Local energies for the Bose–Hubbard model on a square

The bonds ⟨ij⟩ are 1–2, 1–4, 2–3, 3–4. N bosons have H = −Σ t(bᵢ†bⱼ + bⱼ†bᵢ) + Σ U nᵢ(nᵢ − 1)/2. Enclose the lowest eigenvalue E₀ for
  N = 5; t = 3; U = 2

Bounds are rounded outwards (lower ones down, upper ones up). Percentages come from the rounded numbers as printed.

Use the symmetric wavefunction ψ of the N positions, labelled by the sites' occupations. A hop from a site with n bosons then carries a factor n. No off-diagonal element is positive, so by Perron–Frobenius some ground state is nonnegative and has every symmetry. Up to the site permutations (1 2 3 4) and (1 3), the amplitudes (with their weights) are ψ₁ on 5000 (4), ψ₂ on 4100 (40), ψ₃ on 4010 (20), ψ₄ on 3200 (80), ψ₅ on 3110 (160), ψ₆ on 3101 (80), ψ₇ on 3020 (40), ψ₈ on 2210 (240), ψ₉ on 2120 (120), ψ₁₀ on 2111 (240). The weight w counts the configurations that share an amplitude, times N!/Π nᵢ!. H is symmetric for the squared norm Σ wψ², and ⟨H⟩ = Σ wψ(Hψ)/Σ wψ². On the amplitudes, H acts as
  (Hψ)₁ = 20ψ₁ − 30ψ₂
  (Hψ)₂ = −3ψ₁ + 12ψ₂ − 3ψ₃ − 12ψ₄ − 12ψ₆
  (Hψ)₃ = −6ψ₂ + 12ψ₃ − 24ψ₅
  (Hψ)₄ = −6ψ₂ − ψ₄ − 6ψ₅ − 9ψ₈
  (Hψ)₅ = −3ψ₃ − 3ψ₄ + 6ψ₅ − 3ψ₆ − 3ψ₇ − 9ψ₈ − 9ψ₁₀
  (Hψ)₆ = −6ψ₂ − 6ψ₅ + 6ψ₆ − 18ψ₈
  (Hψ)₇ = −12ψ₅ + 8ψ₇ − 18ψ₉
  (Hψ)₈ = −3ψ₄ − 6ψ₅ − 6ψ₆ + ψ₈ − 6ψ₉ − 6ψ₁₀
  (Hψ)₉ = −6ψ₇ − 12ψ₈ + 4ψ₉ − 12ψ₁₀
  (Hψ)₁₀ = −6ψ₅ − 6ψ₈ − 6ψ₉ − 10ψ₁₀
The row sums are −10, −18, −18, −22, −24, −24, −22, −26, −26, −28, so E₀ ≥ −28 (Gershgorin).

For any positive ψ, the lowest level is a weighted average of the entry-by-entry ratios Hψ/ψ, as the overlap of ψ with that nonnegative ground state shows. So the least ratio is a lower bound (Barta), while ⟨H⟩ is an upper bound. ψ = (6, 9, 10, 11, 13, 13, 13, 14, 15, 16) gives Hψ = (−150, −228, −246, −269, −333, −306, −322, −361, −378, −412), with ratios of about −25, −25.33, −24.6, −24.45, −25.62, −23.54, −24.77, −25.79, −25.2, −25.75. The least gives E₀ ≥ −361/14 ≥ −25.7858, and ⟨H⟩ = (−3600 − 82080 − 49200 − 236720 − 692640 − 318240 − 167440 − 1212960 − 680400 − 1582080)/(144 + 3240 + 2000 + 9680 + 27040 + 13520 + 6760 + 47040 + 27000 + 61440) ≤ −25.3980.

ψ = (28, 42, 48, 51, 63, 59, 62, 68, 73, 79) gives Hψ = (−700, −1044, −1188, −1293, −1605, −1500, −1574, −1729, −1844, −2014), with ratios of about −25, −24.86, −24.75, −25.35, −25.48, −25.42, −25.39, −25.43, −25.26, −25.49. The least gives E₀ ≥ −2014/79 ≥ −25.4937, and ⟨H⟩ = (−78400 − 1753920 − 1140480 − 5275440 − 16178400 − 7080000 − 3903520 − 28217280 − 16153440 − 38185440)/(3136 + 70560 + 46080 + 208080 + 635040 + 278480 + 153760 + 1109760 + 639480 + 1497840) ≤ −25.4116.

Hence −25.4937 ≤ E₀ ≤ −25.4116, a gap of 0.30% of the trial energy's depth below the best unsymmetrized configuration (at 2). Numerically (uncertified) E₀ ≈ −25.4122, so the lower bound has over 99% of the slack.